Valence bonds for a Heisenberg magnet on a square with a triangular roof

Site i has spin sᵢ and spin vector Sᵢ (ħ = 1). Enclose the lowest level E₀ of total spin 1/2, for
  (a) H = 2S₁·S₂ + S₁·S₄ + 2S₁·S₅ + S₂·S₃ + 2S₂·S₅ + 2S₃·S₄, with all spins 1/2
  (b) H = 3S₁·S₂ + 2S₁·S₄ + S₁·S₅ + 2S₂·S₃ + S₂·S₅ + S₃·S₄, with all spins 1/2
  (c) H = S₁·S₂ + 3S₁·S₄ + S₁·S₅ + 3S₂·S₃ + S₂·S₅ + 3S₃·S₄, with all spins 1/2

Bounds, including those on percentages, are rounded outwards (lower ones down, upper ones up). Percentages come from the rounded numbers as printed.

(a) Let (i j) be the singlet ↑ᵢ↓ⱼ − ↓ᵢ↑ⱼ, and let the unpaired spin point up. A basis is a = (1 2)(3 4), b = (2 3)(4 5), c = (1 2)(4 5), d = (1 4)(2 3), e = (2 5)(3 4). The operator Tᵢⱼ = ½ − 2Sᵢ·Sⱼ is 1 minus the swap, and crossed bonds reduce by (1 3)(2 4) = (1 2)(3 4) + (1 4)(2 3) and (1 3)↑₂ = (1 2)↑₃ + (2 3)↑₁. It turns a, b, c, d, e into
  T₁₂: 2a, −c, 2c, −a, −a
  T₁₄: −d, −d, a + b + c + d + e, 2d, a + b + c + d + e
  T₁₅: a + e, b + d, −a − b − d − e, b + d, a + e
  T₂₃: −d, 2b, −b, 2d, −b
  T₂₅: −e, −e, a + b + c + d + e, a + b + c + d + e, 2e
  T₃₄: 2a, −e, −a, −a, 2e
Here H = 5/2 + K/2 with K = −2T₁₂ − T₁₄ − 2T₁₅ − T₂₃ − 2T₂₅ − 2T₃₄, and
  Ka = −10a + 2d
  Kb = −4b + 2c − d + 4e
  Kc = a − 7c − d − e
  Kd = 2a − 4b − 2c − 8d − 2e
  Ke = −a − c − d − 11e

The characteristic polynomial is x⁵ + 40x⁴ + 612x³ + 4416x² + 14672x + 17024 = (x + 8)(x² + 14x + 28)(x² + 18x + 76). The factor x² + 14x + 28 first vanishes at −7 − √21 ≈ −11.58 and x² + 18x + 76 first vanishes at −9 − √5 ≈ −11.24. The lowest root is −7 − √21 ≈ −11.5826. Hence E₀ = −1 − √21/2 ≈ −3.2913. The best single pairing, (1 5)(3 4), has −3, so resonance supplies about 8.9% of E₀.

(b) Here H = 5/2 + K/2 with K = −3T₁₂ − 2T₁₄ − T₁₅ − 2T₂₃ − T₂₅ − T₃₄, and
  Ka = −9a + 4d
  Kb = −5b + 3c + d + 2e
  Kc = −a − 9c − 2d − 2e
  Kd = 3a − 2b − c − 10d − e
  Ke = −2c − 2d − 7e

The characteristic polynomial is x⁵ + 40x⁴ + 614x³ + 4520x² + 15977x + 21712 = (x² + 16x + 59)(x³ + 24x² + 171x + 368). At x = −13.08 − u, x³ + 24x² + 171x + 368 is −(u³ + 15.24u² + 56.4192u + 0.416…), which has no zero for u ≥ 0, and at x = −13.07 it has the other sign, about 0.15. The factor x² + 16x + 59 first vanishes at −8 − √5 ≈ −10.24. So the lowest root lies between −13.08 and −13.07. Hence −4.04 ≤ E₀ ≤ −4.035. The best single pairing, (1 2)(3 4), has −3, so resonance supplies between 25% and 26% of E₀.

(c) Here H = 3 + K/2 with K = −T₁₂ − 3T₁₄ − T₁₅ − 3T₂₃ − T₂₅ − 3T₃₄, and
  Ka = −9a + 6d
  Kb = −7b + c + 2d + 4e
  Kc = −6c − 3d − 3e
  Kd = 3a − 2b − c − 14d − e
  Ke = −3a − 3c − 3d − 12e

The characteristic polynomial is x⁵ + 48x⁴ + 870x³ + 7416x² + 29781x + 45360 = (x² + 18x + 63)(x³ + 30x² + 267x + 720). At x = −16.39 − u, x³ + 30x² + 267x + 720 is −(u³ + 19.17u² + 89.4963u + 0.0471…), and at x = −16.38 it is about 0.85. The factor x² + 18x + 63 first vanishes at −9 − 3√2 ≈ −13.24. So the lowest root lies between −16.39 and −16.38. Hence −5.195 ≤ E₀ ≤ −5.19. The best single pairing, (1 4)(2 3), has −9/2, so resonance supplies between 13% and 14% of E₀.